Be³⁺ in a spherical cavity with a screening cloud: hypervirial bounds

In atomic units, H = −½∇² − 4/r + 4 − (16/27)r² acts in the 3D continuum region r < 1.5, with ψ = 0 at r = 1.5. The terms after the first two are the potential of a uniform cloud of charge −4 that fills the ball. Use moments of the density to locate E, the second level with ℓ = 1, and its force on the wall at r = R = 1.5, meaning −∂E/∂R at fixed potential. Levels are counted within that sector.

Bounds, including intermediate ones, are rounded outwards (lower ones down, upper ones up). Gaps come from the printed numbers.

With r = 1.5x and e = 4.5E, u = r × (radial function) obeys −u″ + Qu = eu, where Q = 2/x² − 12/x + 18 − 6x². Let ∫u² dx = 1 and w = u′(1)². For g(0) = 0, the commutator with g∂ + ∂g gives ⟨Dg⟩ = g(1)w, where Dg = ½g‴ + 2(e − Q)g′ − Q′g. So
  g = x: w = 2e + 12⟨1/x⟩ − 36 + 24⟨x²⟩
  g = x²: w = 4e⟨x⟩ − 4⟨1/x⟩ + 36 − 72⟨x⟩ + 36⟨x³⟩
  g = x³: w = 6e⟨x²⟩ − 5 + 60⟨x⟩ − 108⟨x²⟩ + 48⟨x⁴⟩
  g = x⁴: w = 8e⟨x³⟩ + 84⟨x²⟩ − 144⟨x³⟩ + 60⟨x⁵⟩
  g = x⁵: w = 10e⟨x⁴⟩ + 14⟨x²⟩ + 108⟨x³⟩ − 180⟨x⁴⟩ + 72⟨x⁶⟩
  g = x⁶: w = 12e⟨x⁵⟩ + 40⟨x³⟩ + 132⟨x⁴⟩ − 216⟨x⁵⟩ + 84⟨x⁷⟩
  g = x⁷: w = 14e⟨x⁶⟩ + 81⟨x⁴⟩ + 156⟨x⁵⟩ − 252⟨x⁶⟩ + 96⟨x⁸⟩
  g = x⁸: w = 16e⟨x⁷⟩ + 140⟨x⁵⟩ + 180⟨x⁶⟩ − 288⟨x⁷⟩ + 108⟨x⁹⟩
If Dg > 0 inside and g(1) ≤ 0, the two sides have opposite signs, so no level has that e. Dg is linear in e, so checking two energies excludes all between. The windows below are placed knowing the levels, from local-energy bounds.

g = x + 3x² − 148x³ + 631x⁴ − 1032x⁵ + 742x⁶ − 197x⁷ has g(1) = 0 and
  x·Dg = e(2x + 12x² − 888x³ + 5048x⁴ − 10320x⁵ + 8904x⁶ − 2758x⁷) + 812x − 9096x² + 54564x³ − 172532x⁴ + 260643x⁵ − 153144x⁶ − 24660x⁷ + 62328x⁸ − 18912x⁹.
At e = 21 that is 854x − 8844x² + 35916x³ − 66524x⁴ + 43923x⁵ + 33840x⁶ − 82578x⁷ + 62328x⁸ − 18912x⁹, which stays above 2.5x on 0 < x < 1, coming closest near x = 0.66.
At e = 28 that is 868x − 8760x² + 29700x³ − 31188x⁴ − 28317x⁵ + 96168x⁶ − 101884x⁷ + 62328x⁸ − 18912x⁹, which stays above 0.67x on 0 < x < 1, coming closest near x = 0.77.
This excludes 21 ≤ e ≤ 28.

g = x + x² + 26x³ − 671x⁴ + 3195x⁵ − 6635x⁶ + 7005x⁷ − 3703x⁸ + 781x⁹ has g(1) = 0 and
  x·Dg = e(2x + 4x² + 156x³ − 5368x⁴ + 31950x⁵ − 79620x⁶ + 98070x⁷ − 59248x⁸ + 14058x⁹) + 8 − 130x + 1488x² − 14418x³ + 176320x⁴ − 882267x⁵ + 1967260x⁶ − 2029940x⁷ + 668448x⁸ + 419436x⁹ − 399924x¹⁰ + 93720x¹¹.
At e = 31 that is 8 − 68x + 1612x² − 9582x³ + 9912x⁴ + 108183x⁵ − 500960x⁶ + 1010230x⁷ − 1168240x⁸ + 855234x⁹ − 399924x¹⁰ + 93720x¹¹, which stays above 0.35 on 0 < x < 1, coming closest near x = 0.62.
At e = 36 that is 8 − 58x + 1632x² − 8802x³ − 16928x⁴ + 267933x⁵ − 899060x⁶ + 1500580x⁷ − 1464480x⁸ + 925524x⁹ − 399924x¹⁰ + 93720x¹¹, which stays above 0.46 on 0 < x < 1, coming closest near x = 0.72.
This excludes 31 ≤ e ≤ 36.

Local-energy bounds show that the second level is the only one between e = 36 and 74, with the next Δ ≈ 55.6 higher. For each degree of g, linear programs extend chains of excluded windows inwards from those two values until the steps become small, each aimed part of the way to the known level and checked exactly. On what is left, any g with g(1) = 1 puts w between the extremes of Dg.
degree | new windows | e ≥ | e ≤ | gap/Δ | w ≥ | w ≤ | seconds
4 | 0 | 36 | 74 | 0.68 | – | – | 0.05
6 | 0 | 36 | 74 | 0.68 | – | – | 0.07
8 | 0 | 36 | 74 | 0.68 | – | – | 0.09
10 | 3 | 43 | 74 | 0.56 | – | – | 0.2
12 | 22 | 45.98 | 46.52 | 0.0097 | 94.7 | 95.9 | 0.9
14 | 18 | 46.237 | 46.283 | 8.3e-4 | 95.284 | 95.376 | 0.9
16 | 12 | 46.2511 | 46.2571 | 1.1e-4 | 95.311 | 95.324 | 0.8
The best of these give 10.2780 ≤ E ≤ 10.2794, and the force w/(2R³) = w/6.75 lies between 14.1201 and 14.1221.

The eigenfunction has e ≈ 46.25, ⟨1/x⟩ ≈ 2.538, ⟨x⟩ ≈ 0.5344 and ⟨x²⟩ ≈ 0.3481 (uncertified), so the first relation reads w ≈ 92.50 + 30.46 − 36.00 + 8.35 ≈ 95.3.